Is there a gap in a qubit chain with the moves 0001 ↔ 1000, 0011 ↔ 1100 and 0111 ↔ 1110?

Each site of an infinite chain has the states |0⟩, |1⟩, and H = Σhᵢ, where hᵢ acts on 4 consecutive sites as P₁ + 2P₂ + P₃, with orthogonal projectors on
P₁: 3|0001⟩ − 2|1000⟩
P₂: 2|0011⟩ − |1100⟩
P₃: 2|0111⟩ − |1110⟩
Bound Δ, the infimum of the positive spectrum over all finite defects and domain walls between zero-energy states.

Lower bounds on the levels εₘ are rounded down.

The moves conserve the count N(1). Up to period 3, the repeating patterns on which no term acts are 0, 1, 01, 001 and 011.

Upper bounds. H maps a finite defect in such patterns only to other shapes and positions of it, and any positive level among these is at least Δ (z is the Bloch phase per step, tried at ±1). A search of hundreds of defects for low levels gave these examples:
- …111 0 111… only hops, in steps of 3. On it 5H = 5 − 2z − 2z⁻¹. At z = 1 this is 1/5.
- …000 1 000… only hops, in steps of 3. On it 13H = 13 − 6z − 6z⁻¹. At z = 1 this is 1/13.

On 5 sites, h₁+h₂ splits the strings on which it acts into connected classes:
00001 01000 (and 3 more with this spectrum): [[9,−6], [−6,4]]/13, eigenvalues 0, 1
00011 00110 01100 10001 11000: [[149,0,−52,−30,0], [0,104,0,0,−52], [−52,0,26,0,0], [−30,0,0,65,−30], [0,−52,0,−30,46]]/65, characteristic polynomial x(4225x⁴ − 25350x³ + 48825x² − 31500x + 3476), eigenvalues 0, 0.138, 1.05, 2.11, 2.71
00111 01110 10011 11001 11100: [[12,−2,0,−4,0], [−2,5,0,0,−2], [0,0,8,0,−4], [−4,0,0,2,0], [0,−2,−4,0,3]]/5, characteristic polynomial x(625x⁴ − 3750x³ + 7175x² − 4550x + 464), eigenvalues 0, 0.125, 1.03, 2.07, 2.77

On 7 sites, h₁+h₂+h₃+h₄ has these classes:
0000001 0001000 1000000 (and 3 more with this spectrum): [[9,−6,0], [−6,13,−6], [0,−6,4]]/13, eigenvalues 0, 7/13, 19/13
0000010 0010000 (and 3 more with this spectrum): [[9,−6], [−6,4]]/13, eigenvalues 0, 1
the 9 strings connected to 0000011: eigenvalues 0.00156, 0.204, 0.746, 0.892, …
the 25 strings connected to 0000111: eigenvalues 0.00217, 0.0282, 0.105, 0.119, …
the 25 strings connected to 0001111: eigenvalues 0.00217, 0.0159, 0.110, 0.120, …
the 9 strings connected to 0011111: eigenvalues 0.00257, 0.163, 0.798, 0.924, …
0101111 0111101 1110101 (and 3 more with this spectrum): [[4,−2,0], [−2,5,−2], [0,−2,1]]/5, eigenvalues 0, 3/5, 7/5

Lower bounds. Let εₘ be the least nonzero level of m consecutive terms with open ends. Terms more than 3 apart commute, so their products are ≥ 0, and ‖h‖ ≤ 2. Squaring the block and adding its translates, as Knabe did, then gives Δ ≥ (mεₘ − 3² × 2)/(m − 3), which no length below makes positive. A semidefinite program also looks for a γ for which H² − γH splits into positive m-term pieces and positive distant products, so Δ ≥ γ.
m | largest matrix | εₘ ≥ | in the class of | unknowns in the program | γ | seconds
4 | 25 | 0.00156 | 0000011 | 146 | fails (≈ −0.70) | 0.06
5 | 54 | 0.00172 | 00000011 | 768 | fails (≈ −0.28) | 0.3
6 | 106 | 0.00181 | 000000011 | 3503 | fails (≈ −0.12) | 10
7 | 220 | 0.00182 | 0000000011 | – | not run | 0.1

So Δ ≤ 1/13, and none of these lower bounds is positive.